Is there a gap in a qubit chain with the moves 010 ↔ 011, 100 ↔ 101 and 110 ↔ 111?

Each site of an infinite chain has the states |0⟩, |1⟩, and H = Σhᵢ, where hᵢ acts on 3 consecutive sites as 2P₁ + P₂ + 3P₃ + 2P₄, with orthogonal projectors on
P₁: |010⟩ − 3|011⟩
P₂: |100⟩ − 2|101⟩
P₃: 3|110⟩ − |111⟩
P₄: |001⟩
Bound Δ, the infimum of the positive spectrum over all finite defects and domain walls between zero-energy states.

All bounds are rounded outwards (lower ones down, upper ones up). The percentage width comes from the printed bounds, as does the percentage after “at least”, which is rounded down.

Up to period 3, the repeating pattern on which no term acts is 0.

Upper bounds. H maps a finite defect in such patterns only to other shapes and positions of it, and any positive level among these is at least Δ. A search of hundreds of defects for low levels gave this example:
- …000 10101101 000… reaches more than 1000 shapes. Keeping 3, 10, 40, 200, 1000 of them, always adding the narrowest neighbour (widths up to 8, 8, 8, 9, 11), and minimizing ⟨H²⟩/⟨H⟩, which ignores zero modes, gives Δ ≤ 4.60, 2.16, 2.15, 2.15, 2.15.

On 4 sites, h₁+h₂ splits the strings on which it acts into connected classes:
0001: 2
0010 0011: [[11,−3], [−3,19]]/5, eigenvalues 2, 4
0100 0101 0110 0111: [[4,−4,−6,0], [−4,10,0,−6], [−6,0,45,−9], [0,−6,−9,21]]/10, characteristic polynomial 50x⁴ − 400x³ + 870x² − 540x + 27, eigenvalues 0.0547, 0.965, 2.09, 4.89
1000 1001 1010 1011: [[1,0,−2,0], [0,11,0,−2], [−2,0,5,−3], [0,−2,−3,13]]/5, characteristic polynomial 125x⁴ − 750x³ + 1375x² − 750x + 8, eigenvalues 0.0109, 0.968, 2.03, 2.99
1100 1101 1110 1111: [[29,−4,−9,0], [−4,35,0,−9], [−9,0,30,−9], [0,−9,−9,6]]/10, characteristic polynomial 200x⁴ − 2000x³ + 6480x² − 6840x + 243, eigenvalues 0.0368, 2.25, 3.42, 4.29

On 5 sites, h₁+h₂+h₃ has these classes:
00001: 2
00010 00011: [[11,−3], [−3,19]]/5, eigenvalues 2, 4
00100 00101 00110 00111: [[24,−4,−6,0], [−4,30,0,−6], [−6,0,65,−9], [0,−6,−9,41]]/10, characteristic polynomial 50x⁴ − 800x³ + 4470x² − 10420x + 8587, eigenvalues 2.05, 2.97, 4.09, 6.89
01000 01001 01010 01011 01100 01101 01110 01111: [[4,0,−4,0,−6,0,0,0], [0,24,0,−4,0,−6,0,0], [−4,0,12,−6,0,0,−6,0], [0,−4,−6,28,0,0,0,−6], [−6,0,0,0,47,−4,−9,0], [0,−6,0,0,−4,53,0,−9], [0,0,−6,0,−9,0,48,−9], [0,0,0,−6,0,−9,−9,24]]/10, eigenvalues 0.106, 0.986, 1.72, 2.31, …
10000 10001 10010 10011 10100 10101 10110 10111: [[2,0,0,0,−4,0,0,0], [0,22,0,0,0,−4,0,0], [0,0,24,−6,0,0,−4,0], [0,0,−6,40,0,0,0,−4], [−4,0,0,0,12,−4,−6,0], [0,−4,0,0,−4,18,0,−6], [0,0,−4,0,−6,0,53,−9], [0,0,0,−4,0,−6,−9,29]]/10, eigenvalues 0.0359, 0.940, 1.65, 2.09, …
11000 11001 11010 11011 11100 11101 11110 11111: [[29,0,−4,0,−9,0,0,0], [0,49,0,−4,0,−9,0,0], [−4,0,37,−6,0,0,−9,0], [0,−4,−6,53,0,0,0,−9], [−9,0,0,0,32,−4,−9,0], [0,−9,0,0,−4,38,0,−9], [0,0,−9,0,−9,0,33,−9], [0,0,0,−9,0,−9,−9,9]]/10, eigenvalues 0.138, 1.80, 2.97, 3.40, …

Lower bounds. Let εₘ be the least nonzero level of m consecutive terms with open ends. Terms more than 2 apart commute, so their products are ≥ 0, and ‖h‖ ≤ 3. Squaring the block and adding its translates, as Knabe did, then gives Δ ≥ (mεₘ − 2² × 3)/(m − 2), which no length below makes positive. More flexibly, a semidefinite program makes Σᵢⱼhᵢhⱼ/(m − |i − j|) − γΣhᵢ/m + Y⊗1 − 1⊗Y ≥ 0 on the block, where Y acts on the excited states of m − 1 terms, within each class of strings that they connect. Over all translates Y cancels and only distant products are missing, so H² ≥ γH and Δ ≥ γ.
m | largest matrix | εₘ ≥ | in the class of | unknowns in Y | γ | seconds
3 | 8 | 0.0359 | 10000 | 34 | 0.571 | 0.04
4 | 16 | 0.0386 | 100000 | 122 | 0.802 | 0.08
5 | 32 | 0.0401 | 1000000 | 458 | 1.01 | 0.2
6 | 64 | 0.0402 | 10000000 | 1770 | 1.26 | 2
7 | 128 | 0.0402 | 100000000 | 6954 | 1.50 | 74
8 | 256 | 0.0402 | 1000000000 | – | not run | 0.2

What mattered at m = 6. Each version of that inequality is limited by a worst block state (uncertified), whose products at distance 0, 1, … add up to about the best γ, in units of its energy. With Y = 0 it has 36, 31, 20, 11, 1, 1% of its energy on successive terms, whereas Y forces equal shares.
version | % of its energy in the leading parts of h | products by distance | γ
Y = 0 | P₁: 45, P₃: 38, P₂: 16, P₄: 1 | 2.219, −1.952, −0.705, 0.042, 0.019, 0.001 | none
no products beyond distance 2 | P₁: 43, P₃: 35, P₂: 20, P₄: 2 | 2.148, −0.021, −1.499 | 0.628
full | P₁: 43, P₃: 34, P₂: 19, P₄: 4 | 2.145, 0.022, −1.468, 0.241, 0.141, 0.180 | 1.26

So 1.50 ≤ Δ ≤ 2.15, a width of 30% of the upper bound. The level ε₈ ≤ 0.0403, with 32, 29, 33, 4, 2, <1, <1, ≈0% of its energy on successive terms, lies at least 97% below Δ: the ends put it inside the bulk gap.